Three proposed lower bounds for 9 electrons (7 up, 2 down) in a 2D trap

In the 2D continuum and in oscillator units, 9 electrons (7 up, 2 down) have H = Σ (pᵢ² + rᵢ²)/2 + Σ 12/rᵢⱼ, with 36 pairs. E is the lowest energy.
Test these claims.
(a) The ground state without repulsion, at 21, has a mean rᵢⱼ² of 5. By Jensen's inequality E ≥ 21 + 432/√5.
(b) Use 1/r ≥ 3/(2·4.9) − r²/(2·4.9³). Each electron's 8 partners reduce its spring constant by 96/4.9³, and the terms rᵢ·rⱼ average to zero, so E ≥ 21·√(1 − 96/4.9³) + 648/4.9.
(c) The oscillator shells give at least 21, and by convexity the classical potential energy is at least 648/108^(1/3), so E ≥ 21 + 648/108^(1/3).

Final and intermediate bounds are rounded outwards (lower ones down, upper ones up) unless marked otherwise, with their coefficients rounded in the safe direction. The gap comes from the printed bounds.

1. A determinant. Fill the unit oscillator's orbitals, labelled by right and left circular quanta: (0,0) (1,0) (0,1) (2,0) (1,1) (0,2) (3,0) for spin up; (0,0) (1,0) for spin down. The pair distribution follows from the form factors ⟨a|e^(ik·r)|b⟩, quoted without e^(−x/2), where x = k²/2. Each mode contributes the Laguerre polynomial Lₙ(y) on the diagonal, and the squared modulus (m!/n!)y^(n−m)[Lₘ^(n−m)(y)]² between m < n quanta, with y = x/2.
The diagonal form factors sum to 9 − 6x + 7x²/8 − x³/48, whose square is 81 − 108x + 207x²/4 − 87x³/8 + 65x⁴/64 − 7x⁵/192 + x⁶/2304.
Exchange removes the sum of all squared moduli, 7 + 19x²/4 − x³ + 47x⁴/192 + x⁵/192 + x⁶/2304 (spin up) and 2 + x²/4 (spin down).
Halving the rest, Σ⟨e^(ik·rᵢⱼ)⟩ = (36 − 54x + 187x²/8 − 79x³/16 + 37x⁴/96 − x⁵/48)e^(−x). By Fourier transformation, xʲe^(−x) adds to ⟨rˢ⟩ the Gaussian's value times (−s/2)(1 − s/2)…(j − 1 − s/2).
In Σ⟨1/rᵢⱼ⟩ the powers of x count as 1, 1/2, 3/4, 15/8, … times √(π/2), which gives (36 − 27 + 561/32 − 1185/128 + 1295/512 − 315/512)·√(π/2) ≤ 24.048.
No particle can lose a quantum, so the centre of mass is in its ground state, and the relative motion has the oscillator energy 12 + 8 = 20, half of it kinetic.

2. The upper bound. Stretching only the relative coordinates by t gives ⟨H⟩ ≤ 1 + 10/t² + 10t² + 288.58/t. At t = 2.5, E ≤ 180.6.

3. A bound that holds. 1/r is convex in r², so 1/r ≥ 3/(2d) − r²/(2d³) for any d > 0, which leaves a solvable oscillator. The sum of rᵢⱼ² is the particle number times the sum of squared distances from the centre of mass, so only the relative modes soften, to a frequency Ω. Here Ω² = 1 − 108/d³ and the constant is 648/d. Filling shells, the relative modes give at least 20Ω. At and near the optimized d:
d = 4.8: Ω = √(1 − 108/4.8³) ≥ 0.1530 and E ≥ 1 + 20·0.1530 + 648/4.8 ≥ 139.0
d = 6: Ω = √(1 − 108/6³) ≥ 0.7071 and E ≥ 1 + 20·0.7071 + 648/6 ≥ 123.1

4. The claims.
(a) comes to 214.1 (rounded down), and is false: the trial state lies at least 33.5 below it. Jensen's inequality needs the mean rᵢⱼ² of the interacting state, which is free to expand.
(b) comes to about 141.3, which the bounds here don't decide. The argument fails. Σ rᵢ·rⱼ over pairs can be as low as −Σ rᵢ²/2, which replaces 8 by 9 for the relative modes.
(c) comes to about 157.1, which the bounds here don't decide. The argument fails. Both numbers use the whole trap.

Result: 139.0 ≤ E ≤ 180.6. The gap is 26.1% of the trial energy's rise above the free level, 180.6 − 21 = 159.6.